Dicke model of 5 + 20 qubits with a diamagnetic term and a direct dipole coupling

Qubits with Pauli matrices X, Y, Z form groups of N = 5 and 20, and Σₛ sums over group s. They couple to an untruncated mode through q = a + a† and yₛ = ΣₛXᵢ/√Nₛ. In units of a's quantum,
H = a†a + 0.25Σ₁Zᵢ + 2Σ₂Zᵢ + 0.25q² + 0.3qy₁ + 0.6qy₂ + 0.25y₁y₂.
Enclose the ground energy E over all spin sectors, and ⟨q²⟩.

Bounds and percentage ranges are rounded outwards (lower ends down, upper ends up), and product states' energies are rounded up. Gaps and percentage errors come from the printed numbers.

With |A|² = A†A, a†a = |a − a†|²/4 + q²/4 − 1/2, so the commuting coordinates x = (q, y₁, y₂) have the potential xᵀKx/4, with K = [2, 0.6, 1.2; 0.6, 0, 0.5; 1.2, 0.5, 0]. The qubits' splittings are Δ = 0.5, 4. If each group were an oscillator (Holstein–Primakoff), the squared frequencies would be the eigenvalues of diag(1, 0.5, 4)(K + diag(0, 0.5, 4)), so z³ − 18.25z² + 30.06z − 4.12 = 0 and z ≈ 0.151, 1.66, 16.4. The unrounded roots estimate E as (Σ√z − 5.5)/2 − 41.25 ≈ −41.13402. A product state with ⟨X⟩ = 0, 0, and each mode in its best Gaussian state, gives E ≤ −41.04289. Ritz's method on 2976 permutation-symmetric states about it gives E ≤ −41.13262, a gain of C ≈ 0.0897.

From below, subtract |A|²/4 for one operator A on each mode and each qubit, as if the ground state were a Gaussian in x.
For a: A = (a − a†) + 1.326q + 0.289y₁ + 0.224y₂. Its commutator leaves (1.326 − 1)/2 = 0.163.
For a qubit of group 1: A = −icY + 0.729(X − y₁/√5) + (0.201q + 0.639y₁ + 0.069y₂)/√5. Its own X has the weight 0.729 + (0.639 − 0.729)/5 = 0.711, so c = 0.5/0.711 ≈ 0.703235 makes the commutator supply 0.25Z. In the sum over the group, Σ(X − y/√N)² = N − y² and its cross terms cancel, so the group costs 5(c² + 0.729²)/4 ≤ 1.28248.
For a qubit of group 2: A = −icY + 2.002(X − y₂/√20) + (0.447q + 0.197y₁ + 1.988y₂)/√20. Its own X has the weight 2.002 + (1.988 − 2.002)/20 = 2.0013, so c = 4/2.0013 ≈ 1.998701, and the cost is 20(c² + 2.002²)/4 ≤ 40.01405.
Let W's rows be the linear forms in x that end each A. What is left of K is
K + diag(0, 0.729², 2.002²) − WᵀW = [0.001514, 0.000288, 0.000471; 0.000288, 0.00079, −0.000463; 0.000471, −0.000463, 0.000923].
That is positive semidefinite, with the nonzero pivots 0.0015, 7.4e-4, 3.6e-4, so E ≥ 0.163 − 1.28248 − 40.01405 = −41.13353.

With more digits, and with parts of W left out:
restriction | lower bound | gap/C | time
no x in the mode's A (adiabatic) | −41.765 | 7.0 | 10 ms
W diagonal | −41.713 | 6.5 | 10 ms
no q in the qubits' A | −41.282 | 1.7 | 10 ms
no y in the mode's A | −41.215 | 0.92 | 10 ms
no restriction | −41.13280 | 0.0020 | 9 ms
The oscillator estimate is too low by 1.3% to 1.6% of C.

Re-optimized squares give H + 0.01q² ≥ −41.12451 and H − 0.01q² ≥ −41.14121. Subtracting E ≤ −41.13262 and dividing shows 0.811 ≤ ⟨q²⟩ ≤ 0.859 in the ground state, where a's vacuum has 1.

With one thing changed, and C taken afresh in each row:
change | product state's ⟨X⟩ | its energy | oscillator estimate | E | gap/C
mode–qubit couplings × 0.25 | 0, 0 | −41.0428932 | −41.0615522 | [−41.0614170, −41.0614073] | 5.2e-4
× 0.5 | 0, 0 | −41.042893 | −41.074690 | [−41.074458, −41.074437] | 6.7e-4
× 0.75 | 0, 0 | −41.042893 | −41.097926 | [−41.097433, −41.097379] | 9.9e-4
× 1.5 | 0, 0 | −41.0428 | −41.2942 | [−41.2721, −41.2690] | 0.014
× 2 | 0.932, 0.325 | −41.800 | unstable | [−42.131, −42.032] | 0.43
each N × 4 | 0, 0 | −164.792893 | −164.884020 | [−164.883695, −164.883642] | 5.8e-4
each N × 20 | 0, 0 | −824.792893 | −824.884020 | [−824.883960, −824.883942] | 2.0e-4